Replacing the long-range repulsion in a C₁₂H₁₂ non-Kekulé diradical with one square by a short-range lower bound

The molecule is C₁₂H₁₂, with the SMILES [CH2]C(=C)C=CC1=C([CH2])C(=C)C1=C. Its 12 carbons, numbered in that order, have one π orbital each, and the 12 bonds are 1–2–3, 4–5–6–7–8, 9–10, 11–12, 2–4, 6–11, 7–9 and 9–11. The Hamiltonian is H = −t Σ hᵢⱼ + U Σ nᵢ↑nᵢ↓ + Σ Vᵢⱼ(nᵢ − 1)(nⱼ − 1), where hᵢⱼ = Σσ (c†ᵢσ cⱼσ + h.c.) hops along a bond. Here t = 2.4 eV and U = 11.26 eV. The geometry is idealized as flat, with bonds of 1.4 Å, regular rings, radial bonds from the rings and 120° angles in the chains; 1–2–4–5, 2–4–5–6 and 4–5–6–11 are trans. The last sum has each pair of atoms once. At r Å apart, Vᵢⱼ is Ohno's form U/√(1 + (Ur/14.4)²) rounded to 0.01 eV, which at the shortest distances gives 7.59 eV at 1.40 Å, 6.11 eV at 1.98 Å and 5.25 eV at 2.425 Å.

E₀ is the lowest energy of this finite Pariser–Parr–Pople model with 12 π electrons. How much of the repulsion can a short-range model keep, while staying below it as an operator?

Bounds are rounded outwards (lower ones down, upper ones up), and the uniform repulsion W is rounded down. Errors come from the printed numbers.

Up to one-body terms the repulsion is ½Σᵢⱼ Vᵢⱼnᵢnⱼ, with Vᵢᵢ = U. Some of its rows are:
atom 1: 11.26, 7.59, 5.25, 5.25, 3.67, 2.87, 2.60, 2.69, 2.13, 1.79, 2.27, 2.00
atom 2: 7.59, 11.26, 7.59, 7.59, 5.25, 3.67, 3.08, 2.99, 2.50, 2.03, 2.79, 2.44
atom 3: 5.25, 7.59, 11.26, 5.25, 4.68, 3.28, 2.65, 2.46, 2.28, 1.87, 2.65, 2.46
atom 4: 5.25, 7.59, 5.25, 11.26, 7.59, 5.25, 4.30, 4.06, 3.24, 2.50, 3.60, 2.93
atom 5: 3.67, 5.25, 4.68, 7.59, 11.26, 7.59, 4.99, 3.98, 3.98, 2.91, 4.99, 3.98
atom 6: 2.87, 3.67, 3.28, 5.25, 7.59, 11.26, 7.59, 4.99, 6.11, 3.98, 7.59, 4.99

Put xᵢ = nᵢ − 1, so that Σxᵢ = 0; all eigenvalues below are on such neutral vectors. If V − W is positive semidefinite on them, dropping ½x·(V − W)x can only lower the energy. This is Onsager's argument, and it leaves the repulsion W and a one-body potential. The simpler model's ground state, tried in the full H, also gives an upper bound. A uniform on-site W can be as large as V's least eigenvalue, 1.617 eV, whose charge pattern is (0.002, 0.05, −0.03, −0.10, 0.24, −0.49, 0.46, −0.15, −0.45, 0.16, 0.46, −0.16). With W = 1.61 eV, the dropped term's mean in H's numerical ground state is spread over V's eigenvectors as follows.

eigenvalue v | ⟨x²⟩ along it | ½(v − 1.61)⟨x²⟩
1.617 | 0.6583 | 0.002
2.108 | 0.6142 | 0.153
2.669 | 0.5522 | 0.292
2.800 | 0.5879 | 0.350
4.010 | 0.4595 | 0.551
5.579 | 0.3613 | 0.717
5.948 | 0.2357 | 0.511
7.126 | 0.1718 | 0.474
10.594 | 0.1268 | 0.570
10.768 | 0.1109 | 0.508
22.371 | 0.0421 | 0.437

A small semidefinite program then chooses, for each of three ranges, a W that is positive semidefinite on neutral vectors and makes that mean nearly least, and V − W ⪰ 0 is checked exactly after rounding. The longest-ranged W is not shown. The table has each entry where some W isn't 0.

atom or pair | V | W on-site | W up to one bond
1 | 11.26 | 5.57 | 4.85
2 | 11.26 | 0.49 | 4.25
3 | 11.26 | 5.07 | 5.92
4 | 11.26 | 2.93 | 4.75
5 | 11.26 | 1.57 | 4.10
6 | 11.26 | 1.81 | 2.75
7 | 11.26 | 0.71 | 4.33
8 | 11.26 | 4.45 | 6.76
9 | 11.26 | 0.72 | 3.16
10 | 11.26 | 4.54 | 5.32
11 | 11.26 | 0.52 | 4.00
12 | 11.26 | 4.76 | 6.45
1–2 | 7.59 | 0 | 1.42
2–3 | 7.59 | 0 | 1.58
2–4 | 7.59 | 0 | 1.41
4–5 | 7.59 | 0 | 1.47
5–6 | 7.59 | 0 | 1.04
6–7 | 7.59 | 0 | 0.70
6–11 | 7.59 | 0 | 0.61
7–8 | 7.59 | 0 | 2.50
7–9 | 7.59 | 0 | 0.87
9–10 | 7.59 | 0 | 1.03
9–11 | 7.59 | 0 | 0.83
11–12 | 7.59 | 0 | 2.18

Each interacting model's energy is certified by Barta's inequality in Lieb's cone of spin-reflection-positive states, in about 9.0 s. The best determinant found, with Sᶻ = 1, gives −22.443 eV, which is 1.433 eV above the last row's upper bound. Errors are measured from that bound, as shares of this correlation energy.

W | largest eigenvalue of V − W | dropped term's mean in H's state | Σ⟨nᵢ↑nᵢ↓⟩ in the simpler model | E₀ ≥ | E₀ ≤ | lower bound's error
none (Hartree) | 22.37 | 7.721 | degenerate | −33.633 | – | 681%
uniform on-site | 20.76 | 4.565 | 2.47 | −29.392 | −22.628 | 385%
on-site | 19.85 | 3.004 | 2.22 | −27.421 | −23.161 | 247%
up to one bond | 15.35 | 1.446 | 2.10 | −25.471 | −23.695 | 111%
up to two bonds | 9.30 | 0.670 | 2.03 | −24.591 | −23.826 | 50%
all of V | 0.00 | 0.000 | 1.96 | −23.877 | −23.876 | –

Cutting V off in the fluctuations x, while keeping the one-body potential, isn't safe. Taking U alone or U and the bonds' Vᵢⱼ as W leaves least eigenvalues of −9.64 and −10.29 eV in V − W, and gives energies of about −13.927 and −30.027 eV, the first of which is above E₀.